Strictly correlated electrons in As 1s² (2s,2p)⁸ (3s,3p)⁸ 3d⁹ (4s,4p)⁶

In the continuum and atomic units, As is given a spherical model density ρ by Slater's rules, with ζ rounded to two decimals. Each shell's radial distribution is ∝ r²ⁿ exp(−2ζr): 1s² has n = 1, ζ = 33 − 0.3 = 32.7; (2s,2p)⁸ has n = 2, ζ = (33 − 7·0.35 − 2·0.85)/2 → 14.43; (3s,3p)⁸ has n = 3, ζ = (33 − 7·0.35 − 8·0.85 − 2)/3 → 7.25; 3d⁹ has n = 3, ζ = (33 − 8·0.35 − 18)/3 → 4.07; (4s,4p)⁶ has n = 3.7, ζ = (33 − 5·0.35 − 17·0.85 − 10)/3.7 → 1.84. Pairs at distance d repel with w = 1/d. V is the least mean repulsion of any plan, a joint distribution of the 33 positions with density ρ.

Bounds on V are rounded outwards (lower ones down, upper ones up), and percentages come from the printed numbers unless stated otherwise. Each ⟨1/r⟩_k is rounded up.

Per electron, the shells have
shell | ⟨1/r⟩ | ⟨r⟩ | ⟨r²⟩ | mean 1/d with itself and later shells
1s | 32.7 | 0.0459 | 0.00281 | 20.44, 7.064, 2.416, 1.357, 0.4973
2sp | 7.21 | 0.173 | 0.0360 | 5.242, 2.373, 1.354, 0.4973
3sp | 2.42 | 0.483 | 0.266 | 1.872, 1.272, 0.4969
3d | 1.36 | 0.860 | 0.845 | 1.051, 0.4916
4sp | 0.497 | 2.28 | 5.83 | 0.3959
The Hartree energy is U = ½∬ρρ/d ≈ 2·20.44 + 16·7.064 + 16·2.416 + 18·1.357 + 12·0.4973 + 32·5.242 + 64·2.373 + 72·1.354 + 48·0.4973 + 32·1.872 + 72·1.272 + 48·0.4969 + 40.5·1.051 + 54·0.4916 + 18·0.3959 ≈ 915.5. The unrounded terms give 915.493, which is used below.

A first bound uses only ∫r²ρ ≈ 2·0.00281 + 8·0.0360 + 8·0.266 + 9·0.845 + 6·5.83 ≈ 45.0. As Σ_{i<j} d² = 33Σ|r_i|² − |Σr_i|², the mean d² of the 528 pairs is at most (1/16)·45.0 ≈ 2.81, and since w is falling and convex in d², V is at least 528 times w at that d²: V ≥ 314.

A simple plan puts electron k in the k-th concentric shell of unit charge, in a random direction. By Newton's theorem it sees the inner ones as central charges, so V ≤ Σ(k − 1)⟨1/r⟩_k ≤ 1·19.4 + 2·12.6 + 3·9.50 + 4·7.84 + 5·6.71 + 6·5.86 + 7·5.14 + 8·4.52 + 9·3.96 + 10·3.46 + 11·3.05 + 12·2.71 + 13·2.44 + 14·2.23 + 15·2.05 + 16·1.89 + 17·1.75 + 18·1.62 + 19·1.51 + 20·1.40 + 21·1.29 + 22·1.19 + 23·1.09 + 24·0.990 + 25·0.889 + 26·0.783 + 27·0.674 + 28·0.572 + 29·0.491 + 30·0.424 + 31·0.363 + 32·0.285 ≤ 848.

Upper bounds. The mean number N(r) within r is 1, 2, … at r = 0.0394, 0.0670, 0.0939, 0.117, 0.139, 0.160, 0.183, 0.208, 0.237, 0.271, 0.309, 0.350, 0.390, 0.430, 0.470, 0.510, 0.552, 0.595, 0.641, 0.692, 0.747, 0.809, 0.880, 0.963, 1.06, 1.20, 1.37, 1.61, 1.89, 2.20, 2.54, 3.02. Cut ρ into 3300 thin shells of equal weight, deal them into 100 equally likely configurations, optimize each one's angles and rotate it at random. Placing electrons at N(r) = t, 1 + t, 2 + t, … for 0 < t < 1 gives V ≤ 777.51, the zigzag t, 2 − t, 2 + t, 4 − t, 4 + t, … gives 776.11, and annealing the deal gives 775.79 (41 s).

Lower bounds. Suppose w ≥ g = u(r) + u(r′) + Σ_{l≤L} K_l(r, r′) P_l(cos θ) at all radii and mutual angles θ, where each kernel K_l is positive semidefinite. Summed over all pairs and self-pairs, its term is a sum of squared multipole moments, which average at least those of ρ (zero for l > 0). So V ≥ 32∫ρu + ½∬ρρK₀ − ½Σ∫ρK_l(r, r). A semidefinite program finds g in 22 radial splines, and interval arithmetic checks it everywhere, lowering it slightly where needed. Gaps to the best plan are relative to U − V ≈ 140:
L | unknowns | V ≥ | gap | time | g at r = r′ = 0.53
0 | 253 | 605.38 | 122% | 12 s | 0.94
1 | 506 | 743.56 | 23% | 21 s | 1.33 + 0.58 cos θ
2 | 759 | 766.19 | 6.9% | 31 s | 1.45 + 0.77 cos θ + 0.26 P₂
3 | 1012 | 773.83 | 1.4% | 41 s | 1.54 + 0.92 cos θ + 0.44 P₂ + 0.16 P₃
4 | 1265 | 774.93 | 0.61% | 55 s | 1.57 + 0.98 cos θ + 0.52 P₂ + 0.22 P₃ + 0.06 P₄
6 | 1771 | 775.04 | 0.54% | 93 s | 1.58 + 1.00 cos θ + 0.55 P₂ + 0.24 P₃ + 0.08 P₄ + 0.01 P₅
8 | 2277 | 775.08 | 0.51% | 120 s | 1.58 + 1.01 cos θ + 0.55 P₂ + 0.25 P₃ + 0.08 P₄ + 0.02 P₅
Terms of g under 0.005 in size are left out.

So 775.08 ≤ V ≤ 775.79, and rounding outwards, −140.42 ≤ V − U ≤ −139.70. What follows is uncertified. In the best plan, multipole fluctuations account for 3% of the unrounded gap (l = 1), 5% (l = 2), 5% (l = 3), 3% (l = 4), 3% (l = 5), 2% (l = 6) and 3% (l = 7). The rest is any other l, w − g on the plan's pairs, and discretization. The point-charge-plus-continuum model of V − U, −1.451∫ρ^(4/3) + 0.005317∫|∇ρ|²/ρ^(4/3) ≈ −145.50 + 5.73 = −139.77, lies inside that bracket.

The bound's derivative approximates the Kantorovich potential v = δV/δρ; a trap −v would balance the repulsion. The last three columns are averages over the best plan, for an electron at r and for the count within r:
r | N(r) | ρ | v − v(3.9) | r² × outward force | distance to nearest neighbour | count's variance
0.017 | 0.21 | 7417 | 107 | 0.05 | 0.081 | 0.2
0.029 | 0.60 | 3534 | 105 | 0.20 | 0.073 | 0.2
0.12 | 4.13 | 253 | 80.3 | 3.27 | 0.12 | 0.4
0.2 | 7.71 | 77 | 65.2 | 6.27 | 0.17 | 0.8
0.32 | 11.27 | 19 | 50.5 | 9.88 | 0.26 | 0.5
0.46 | 14.75 | 9.5 | 39.6 | 13.38 | 0.35 | 0.8
0.61 | 18.33 | 4.7 | 31.7 | 16.49 | 0.45 | 0.7
0.8 | 21.86 | 1.9 | 24.7 | 19.59 | 0.58 | 0.4
1.1 | 25.30 | 0.54 | 17.5 | 23.06 | 0.75 | 0.9
1.9 | 29.02 | 0.076 | 7.86 | 27.37 | 1.3 | 0.6
3.3 | 32.37 | 0.0080 | 1.45 | 30.08 | 2.5 | 0.4
3.9 | 32.79 | 0.0022 | 0 | 30.72 | 3.0 | 0.2

How closely the rounded series for g follow w at r = r′ = 0.53 (rounded and not yet lowered, they can slightly exceed it):
θ | w | L = 1 | L = 2 | L = 4 | L = 8
15° | 7.23 | 1.89 | 2.43 | 3.20 | 3.32
30° | 3.65 | 1.83 | 2.28 | 2.82 | 2.88
45° | 2.47 | 1.74 | 2.06 | 2.33 | 2.35
60° | 1.89 | 1.62 | 1.80 | 1.88 | 1.89
75° | 1.55 | 1.48 | 1.55 | 1.55 | 1.55
90° | 1.33 | 1.33 | 1.32 | 1.33 | 1.34
105° | 1.19 | 1.18 | 1.15 | 1.19 | 1.19
120° | 1.09 | 1.04 | 1.03 | 1.09 | 1.09
150° | 0.98 | 0.83 | 0.95 | 0.98 | 0.97
180° | 0.94 | 0.75 | 0.94 | 0.95 | 0.93

Each program's dual is a relaxed pair distribution. In any plan 33 + 2⟨Σ_{i<j} P_l(cos θ)⟩ is a mean square, but these distributions need to keep it nonnegative only for l ≤ L:
l | L = 1 | L = 2 | L = 4 | L = 8 | plan
1 | 0.4 | 0.2 | 0.3 | 0.3 | 0.3
2 | −476 | 2.3 | 0.7 | 0.6 | 1.0
3 | 78 | −462 | 3 | 3 | 3
4 | 401 | 348 | 15 | 15 | 15
5 | −21 | 1.9 | −74 | 35 | 27
6 | −249 | 328 | 194 | 145 | 121